Testing ten moments of four fermion modes

The c are fermion operators, and n = c†c. Does any state have these means?
  (a) ⟨n₁n₂⟩ = 0.4, ⟨n₁n₃⟩ = 0.15, ⟨n₁n₄⟩ = 0.9, ⟨n₂n₃⟩ = 0.05, ⟨n₁c†₂c₃⟩ = 0, ⟨n₁c†₂c₄⟩ = −0.3, ⟨n₁c†₃c₄⟩ = 0.3, ⟨n₂c†₁c₃⟩ = 0, ⟨n₃c†₁c₂⟩ = 0.05, ⟨c†₁c†₄c₃c₂⟩ = 0.2
  (b) ⟨n₁n₂⟩ = 0.02, ⟨n₁n₃⟩ = 0.32, ⟨n₁n₄⟩ = 0.18, ⟨n₂n₃⟩ = 0.08, ⟨n₁c†₂c₃⟩ = −0.02, ⟨n₁c†₂c₄⟩ = 0.06, ⟨n₁c†₃c₄⟩ = 0.24, ⟨n₂c†₁c₃⟩ = 0.04, ⟨n₃c†₁c₂⟩ = −0.16, ⟨c†₁c†₄c₃c₂⟩ = −0.12
  (c) ⟨n₁n₂⟩ = 0.1, ⟨n₁n₃⟩ = 0.1, ⟨n₁n₄⟩ = 0.4, ⟨n₂n₃⟩ = 0.2, ⟨n₁c†₂c₃⟩ = 0.1, ⟨n₁c†₂c₄⟩ = 0.2, ⟨n₁c†₃c₄⟩ = 0.2, ⟨n₂c†₁c₃⟩ = 0, ⟨n₃c†₁c₂⟩ = 0, ⟨c†₁c†₄c₃c₂⟩ = 0.1
  (d) ⟨n₁n₂⟩ = 0.45, ⟨n₁n₃⟩ = 0.05, ⟨n₁n₄⟩ = 0.05, ⟨n₂n₃⟩ = 0.2, ⟨n₁c†₂c₃⟩ = −0.05, ⟨n₁c†₂c₄⟩ = −0.15, ⟨n₁c†₃c₄⟩ = 0.05, ⟨n₂c†₁c₃⟩ = −0.3, ⟨n₃c†₁c₂⟩ = −0.1, ⟨c†₁c†₄c₃c₂⟩ = −0.1

(a) For A = x₁·c₂c₁ + x₂·c₃c₁ + x₃·c₄c₁ + x₄·c₃c₂ with real x, every state has ⟨A†A⟩ = xᵀMx ≥ 0 (the D condition). Here Mᵢⱼ is the real part of ⟨Oᵢ†Oⱼ⟩, for the operators O in A. The given means are real, so the adjoint of each operator has the same mean:
  M₁₁ = ⟨n₁n₂⟩; M₁₂ = ⟨n₁c†₂c₃⟩; M₁₃ = ⟨n₁c†₂c₄⟩; M₁₄ = −⟨n₂c†₁c₃⟩
  M₂₂ = ⟨n₁n₃⟩; M₂₃ = ⟨n₁c†₃c₄⟩; M₂₄ = ⟨n₃c†₁c₂⟩
  M₃₃ = ⟨n₁n₄⟩; M₃₄ = ⟨c†₁c†₄c₃c₂⟩
  M₄₄ = ⟨n₂n₃⟩
With the given numbers, M = [[0.4, 0, −0.3, 0], [0, 0.15, 0.3, 0.05], [−0.3, 0.3, 0.9, 0.2], [0, 0.05, 0.2, 0.05]]. No principal 2 × 2 minor is negative. Completing squares,
  20xᵀMx = (1/2)(4x₁ − 3x₃)² + (x₂ + 4x₃ + x₄)² + 2(x₂ + x₃)² − (9/2)x₃².

The squared forms are independent, so a negative coefficient makes xᵀMx negative for some x, and no state has these means. For example, A = c₂c₁ − c₃c₁ + c₄c₁ − 2c₃c₂ demands ⟨n₁n₂⟩ + ⟨n₁n₃⟩ + ⟨n₁n₄⟩ + 4⟨n₂n₃⟩ − 2⟨n₁c†₂c₃⟩ + 2⟨n₁c†₂c₄⟩ − 2⟨n₁c†₃c₄⟩ + 4⟨n₂c†₁c₃⟩ + 4⟨n₃c†₁c₂⟩ − 4⟨c†₁c†₄c₃c₂⟩ ≥ 0, but 0.4 + 0.15 + 0.9 + 4·0.05 + 2·(−0.3) − 2·0.3 + 4·0.05 − 4·0.2 = −0.15.

(b) With the given numbers, M = [[0.02, −0.02, 0.06, −0.04], [−0.02, 0.32, 0.24, −0.16], [0.06, 0.24, 0.18, −0.12], [−0.04, −0.16, −0.12, 0.08]]. Completing squares,
  50xᵀMx = (x₁ − x₂ + 3x₃ − 2x₄)² + (5/3)(3x₂ + 3x₃ − 2x₄)² − (5/3)(−3x₃ + 2x₄)².

No state has these means: A = c₂c₁ + c₃c₁ − c₄c₁ demands ⟨n₁n₂⟩ + ⟨n₁n₃⟩ + ⟨n₁n₄⟩ + 2⟨n₁c†₂c₃⟩ − 2⟨n₁c†₂c₄⟩ − 2⟨n₁c†₃c₄⟩ ≥ 0, but 0.02 + 0.32 + 0.18 + 2·(−0.02) − 2·0.06 − 2·0.24 = −0.12.

(c) With the given numbers, M = [[0.1, 0.1, 0.2, 0], [0.1, 0.1, 0.2, 0], [0.2, 0.2, 0.4, 0.1], [0, 0, 0.1, 0.2]]. Completing squares,
  10xᵀMx = (1/2)(x₃ + 2x₄)² + (x₁ + x₂ + 2x₃)² − (1/2)x₃².

No state has these means: A = 2c₂c₁ + 2c₃c₁ − 2c₄c₁ + c₃c₂ demands 4⟨n₁n₂⟩ + 4⟨n₁n₃⟩ + 4⟨n₁n₄⟩ + ⟨n₂n₃⟩ + 8⟨n₁c†₂c₃⟩ − 8⟨n₁c†₂c₄⟩ − 8⟨n₁c†₃c₄⟩ − 4⟨n₂c†₁c₃⟩ + 4⟨n₃c†₁c₂⟩ − 4⟨c†₁c†₄c₃c₂⟩ ≥ 0, but 4·0.1 + 4·0.1 + 4·0.4 + 0.2 + 8·0.1 − 8·0.2 − 8·0.2 − 4·0.1 = −0.2.

(d) With the given numbers, M = [[0.45, −0.05, −0.15, 0.3], [−0.05, 0.05, 0.05, −0.1], [−0.15, 0.05, 0.05, −0.1], [0.3, −0.1, −0.1, 0.2]]. Completing squares,
  20xᵀMx = (−x₁ + x₂ + x₃ − 2x₄)² + (1/2)(4x₁ − x₃ + 2x₄)² − (1/2)(x₃ − 2x₄)².

No state has these means: A = c₂c₁ − c₃c₁ + c₄c₁ − 2c₃c₂ demands ⟨n₁n₂⟩ + ⟨n₁n₃⟩ + ⟨n₁n₄⟩ + 4⟨n₂n₃⟩ − 2⟨n₁c†₂c₃⟩ + 2⟨n₁c†₂c₄⟩ − 2⟨n₁c†₃c₄⟩ + 4⟨n₂c†₁c₃⟩ + 4⟨n₃c†₁c₂⟩ − 4⟨c†₁c†₄c₃c₂⟩ ≥ 0, but 0.45 + 0.05 + 0.05 + 4·0.2 − 2·(−0.05) + 2·(−0.15) − 2·0.05 + 4·(−0.3) + 4·(−0.1) − 4·(−0.1) = −0.15.